The hyperfine ground state of an organic radical with 12 nuclei

A spin 1/2, S₁, has H = Σ A S₁·I (model values, MHz) with 3 × ²H (I = 1, A = 3), 2 × ²H (I = 1, A = 2), 6 × ¹H (I = 1/2, A = −4) and 1 × ¹³C (I = 1/2, A = −15). Bound the lowest energy E₀.

Bounds are rounded outwards (lower ones down, upper ones up), term by term in the sums for δ. Errors come from the printed bounds.

E₀ is at least the sum of the minima of H's parts, and for spins a ≤ b a dot product lies between −a(b+1) and ab. Nucleus by nucleus, E₀ ≥ −3×3×(1/2)×(1 + 1) − 2×2×(1/2)×(1 + 1) − 6×4×(1/2)×(1/2) − 15×(1/2)×(1/2) = −22.75.

Call the groups' total spins S₂ to S₅. A star of bonds has no sign problem, so by Perron–Frobenius the ground state has each at its largest size, K = 3×1 = 3 for S₂, 2×1 = 2 for S₃, 6×1/2 = 3 for S₄ and 1/2 for S₅. Lieb–Mattis gives its total spin, S = |3 + 2 − 3 − 1/2 − 1/2| = 1. The collinear state gives E₀ ≤ −(1/2)×(3×3 + 2×2 + 4×3 + 15×1/2) = −16.25, and group by group E₀ ≥ −3×(1/2)×(3 + 1) − 2×(1/2)×(2 + 1) − 4×(1/2)×3 − 15×(1/2)×(1/2) = −18.75.

Slice the couplings into nested layers, each with one coupling to a sum of spins S(…):
  S₁·S₂ ≥ −1×(1/2)×(3 + 1) = −2
  2 S₁·S(2,3) ≥ −2×(1/2)×(5 + 1) = −6
  −4 S₁·S₄ ≥ −4×(1/2)×3 = −6
  −15 S₁·S₅ ≥ −15×(1/2)×(1/2) = −3.75
So E₀ ≥ −17.75.

The negative couplings give at least −9.75, and the positive ones can be treated better. For spin 1/2 and A > 0 the ground state has every group up and the central spin down, mixed with single flip-flops. Its energy is −ΣAK/2 − δ, where the secular equation reads δ = Σ A²K/(2ΣAK + 2δ − A). Here 2ΣAK = 26 and A²K = 3²×3 = 27, 2²×2 = 8. The right side falls with δ, so upper and lower bounds alternate, starting from half the largest A:
  δ ≤ 1.5 gives δ ≥ 27/26 + 8/27 ≥ 1.038 + 0.296 = 1.334
  δ ≥ 1.334 gives δ ≤ 27/25.668 + 8/26.668 ≤ 1.052 + 0.3 = 1.352
  δ ≤ 1.352 gives δ ≥ 27/25.704 + 8/26.704 ≥ 1.0504 + 0.2995 = 1.3499
  δ ≥ 1.3499 gives δ ≤ 27/25.6998 + 8/26.6998 ≤ 1.0506 + 0.2997 = 1.3503
So E₀ ≥ −9.75 − (26/4 + 1.3503) = −17.6003.

From above, couple spins of sizes a and b to c (a ⊗ b → c), step by step. In a coupled state Sᵢ acts as gᵢS(X) (projection theorem), with g = 1 at first. Joining X to Y adds the energy G times the product S(X)·S(Y), where G = Σ A gᵢgⱼ over the bonds between them:
  Align S(1,4,5) to 4: g = 1/8 for spin 1/2 and 3/4 for spin 3, inner bonds −4×1.5 − 15×0.25 = −9.75.
  Align S(2,3) to 5: g = 2/5 for spin 2 and 3/5 for spin 3.
  S(1,4,5) with S(2,3), 4 ⊗ 5 → 1: product (2 − 20 − 30)/2 = −24, G = 3×(1/8)×(3/5) + 2×(1/8)×(2/5) = 0.325, energy −7.8.
So E₀ ≤ −9.75 − 7.8 = −17.55, with S = 1.

Diagonalizing 110 states certifies −17.576 ≤ E₀ ≤ −17.575 MHz. Measured from the upper end, and relative to the 1.325 that it gains below the collinear state, the errors are 391% for nuclei, 89% for groups, 13% for layers, 1.9% for δ and 1.9% for the coupled state. At total Sᶻ = 1, ⟨Sᶻ⟩ ≈ −0.248 for S₁, 1.726 for S₂, 1.263 for S₃, −1.494 for S₄ and −0.248 for S₅, which add up to it apart from rounding.